Relaxation rate of the East model with a softened constraint

In equilibrium the sites of an infinite chain independently hold 0 or 1, with probabilities 2/3 and 1/3. Site i is redrawn at rate 1 if site i + 1 is 1, and at rate 1/4 otherwise. Bound the generator's gap Δ.

All bounds are rounded outwards (lower ones down, upper ones up). The percentage width comes from the printed bounds, as does the percentage after “at least”, which is rounded down.

Minus the generator is H = Σhᵢ, where hᵢ = g(1 − average over site i), and the rate g depends on the context, which is written with a dot for that site. Comparison with independent sites gives Δ ≥ 1/4.

On 2 free sites (in parentheses) between fixed ones, the nonzero blocks of H are
(00,01,10,11)0: [[2,−1,−1,0], [−2,6,0,−4], [−2,0,3,−1], [0,−8,−2,10]]/12, characteristic polynomial x(4x − 1)(8x² − 12x + 3), eigenvalues 0, 1/4, (3 − √3)/4, (3 + √3)/4
(00,01,10,11)1: [[5,−4,−1,0], [−8,12,0,−4], [−2,0,6,−4], [0,−8,−8,16]]/12, characteristic polynomial x(x − 1)(4x² − 9x + 3), eigenvalues 0, (9 − √33)/8, 1, (9 + √33)/8

On 3 free sites, the nonzero blocks of H are
(000,001,010,011,100,101,110,111)0: [[3,−1,−1,0,−1,0,0,0], [−2,7,0,−4,0,−1,0,0], [−2,0,7,−1,0,0,−4,0], [0,−8,−2,14,0,0,0,−4], [−2,0,0,0,4,−1,−1,0], [0,−2,0,0,−2,8,0,−4], [0,0,−8,0,−2,0,11,−1], [0,0,0,−8,0,−8,−2,18]]/12, characteristic polynomial x(4x − 1)(4x − 5)(8x² − 12x + 3)(16x³ − 48x² + 35x − 7), eigenvalues 0, 1/4, (3 − √3)/4, 0.343, 0.630, …
(000,001,010,011,100,101,110,111)1: [[6,−4,−1,0,−1,0,0,0], [−8,13,0,−4,0,−1,0,0], [−2,0,10,−4,0,0,−4,0], [0,−8,−8,20,0,0,0,−4], [−2,0,0,0,7,−4,−1,0], [0,−2,0,0,−8,14,0,−4], [0,0,−8,0,−2,0,14,−4], [0,0,0,−8,0,−8,−8,24]]/12, characteristic polynomial x(x − 1)(4x − 5)(4x² − 9x + 3)(8x³ − 36x² + 43x − 11), eigenvalues 0, 0.351, (9 − √33)/8, 1, 5/4, …

A short certificate, checked exactly, is M = {h₁,h₂} + ΣᵢΣ_P aᵢ(P) g(P) Pᵢ ≥ 0, where h = Σg(P) P, with one projector P for each context:
context | g | a₁, a₂ | g − Σa
·0 | 1/4 | 0, 0.01 | 0.24
·1 | 1 | 0.6, 0.16 | 0.24
The anticommutators have total weight 1 at distance 1, as in H², and farther terms commute and have products ≥ 0. So the translates of M add up to at most H² − 0.24H, and Δ ≥ 0.24.

Upper bounds. A test function Σₓe^(ikx)uₓ gives Δ ≤ f/S, its Dirichlet form over its variance, per site. Below, [w] is 1 where the string w occurs and 0 elsewhere. For u = [00] at k = 0, f sums probability × rate × |change|² over one direction of each move that contributes: 0(1→0)0 4/27 × 1/6 × 4; 0(1→0)1 2/27 × 2/3 × 1; 1(1→0)0 2/27 × 1/6 × 1. S is the Fourier sum of the covariances at all distances, and both come from unrounded values. The best few distinct bounds from each length of string, with k the best multiple of π/2 or π/3 for each u:
u | mean | covariance at distance 0, 1, … | k | S | f | Δ ≤
[0] | 2/3 | 2/9 | 0 | 2/9 | 1/9 | 1/2
[00] | 4/9 | 20/81, 8/81 | 0 | 4/9 | 13/81 | 13/36
[10] | 2/9 | 14/81, −4/81 | π | 22/81 | 8/81 | 4/11
[000] | 8/27 | 152/729, 80/729, 32/729 | 0 | 376/729 | 136/729 | 17/47
[100] | 4/27 | 92/729, −16/729, −16/729 | π/2 | 124/729 | 53/729 | 53/124
[0000] | 16/81 | 1040/6561, 608/6561, 320/6561, 128/6561 | 0 | 3152/6561 | 1228/6561 | 307/788
[00000] | 32/243 | 0.114, 0.0704, 0.0412, 0.0217, … | 0 | 0.398 | 0.171 | 0.430
[000000] | 64/729 | 0.0801, 0.0508, 0.0313, 0.0183, … | 0 | 0.3079 | 0.1467 | 0.477
Optimizing u on 2, 3, 7, 9 sites (2, 4, 64, 256 parameters, 0.5 s) gives Δ ≤ 0.360, 0.3471, 0.345962, 0.345962.

Lower bounds. Let εₘ be the least nonzero level of m consecutive terms with the worst fixed boundary. Terms more than 1 apart commute, so their products are ≥ 0, and ‖h‖ ≤ 1. Squaring the block and adding its translates, as Knabe did, then gives Δ ≥ (mεₘ − 1)/(m − 1). Gosset and Mozgunov's weights j(m + 1 − j) on the terms give (275/288)(ε₉ − 3/55) at m = 9. More flexibly, a semidefinite program makes Σᵢⱼhᵢhⱼ/(m − |i − j|) − γΣhᵢ/m + Y⊗1 − 1⊗Y ≥ 0 on the block, where Y acts on the excited states of m − 1 terms, within each class of strings that they connect. Over all translates Y cancels and only distant products are missing, so H² ≥ γH and Δ ≥ γ.
m | largest matrix | εₘ ≥ | that boundary | Knabe | Gosset–Mozgunov | unknowns in Y | γ | seconds
2 | 4 | 1/4 | …0 | none | none | 2 | 0.257 | 0.02
3 | 8 | 1/4 | …0 | none | none | 12 | 0.3435 | 0.02
4 | 16 | 1/4 | …0 | none | 5/84 | 56 | 0.34581 | 0.03
5 | 32 | 1/4 | …0 | 1/16 | 0.117 | 240 | 0.345953 | 0.06
6 | 64 | 1/4 | …0 | 1/10 | 4/27 | – | not run | <0.01
7 | 128 | 0.249999 | …0 | 0.124 | 0.166 | – | not run | 0.02
8 | 256 | 0.249999 | …0 | 0.142 | 0.178 | – | not run | 0.07
9 | 512 | 0.249999 | …0 | 0.156 | 0.186 | – | not run | 0.4

What mattered at m = 5. Each version of that inequality is limited by a worst block state (uncertified), whose products at distance 0, 1, … add up to about the best γ, in units of its energy. With Y = 0 it has ≈0, ≈0, ≈0, ≈0, 100% of its energy on successive terms, whereas Y forces equal shares.
version | % of its energy in the leading contexts | products by distance | γ
Y = 0 | ·0: 100 | 0.250, ≈0, ≈0, ≈0, ≈0 | 0.249
no products beyond distance 1 | ·0: 88, ·1: 12 | 0.342, −0.018 | 0.323
full | ·0: 81, ·1: 19 | 0.393, −0.061, 0.013, 0.001, ≈0 | 0.345953

So 0.345953 ≤ Δ ≤ 0.345962, a width of 0.0026% of the upper bound. The level ε₉ ≤ 0.250001, with ≈0, ≈0, ≈0, ≈0, ≈0, ≈0, ≈0, ≈0, 100% of its energy on successive terms, lies at least 27% below Δ: the ends put it inside the bulk gap.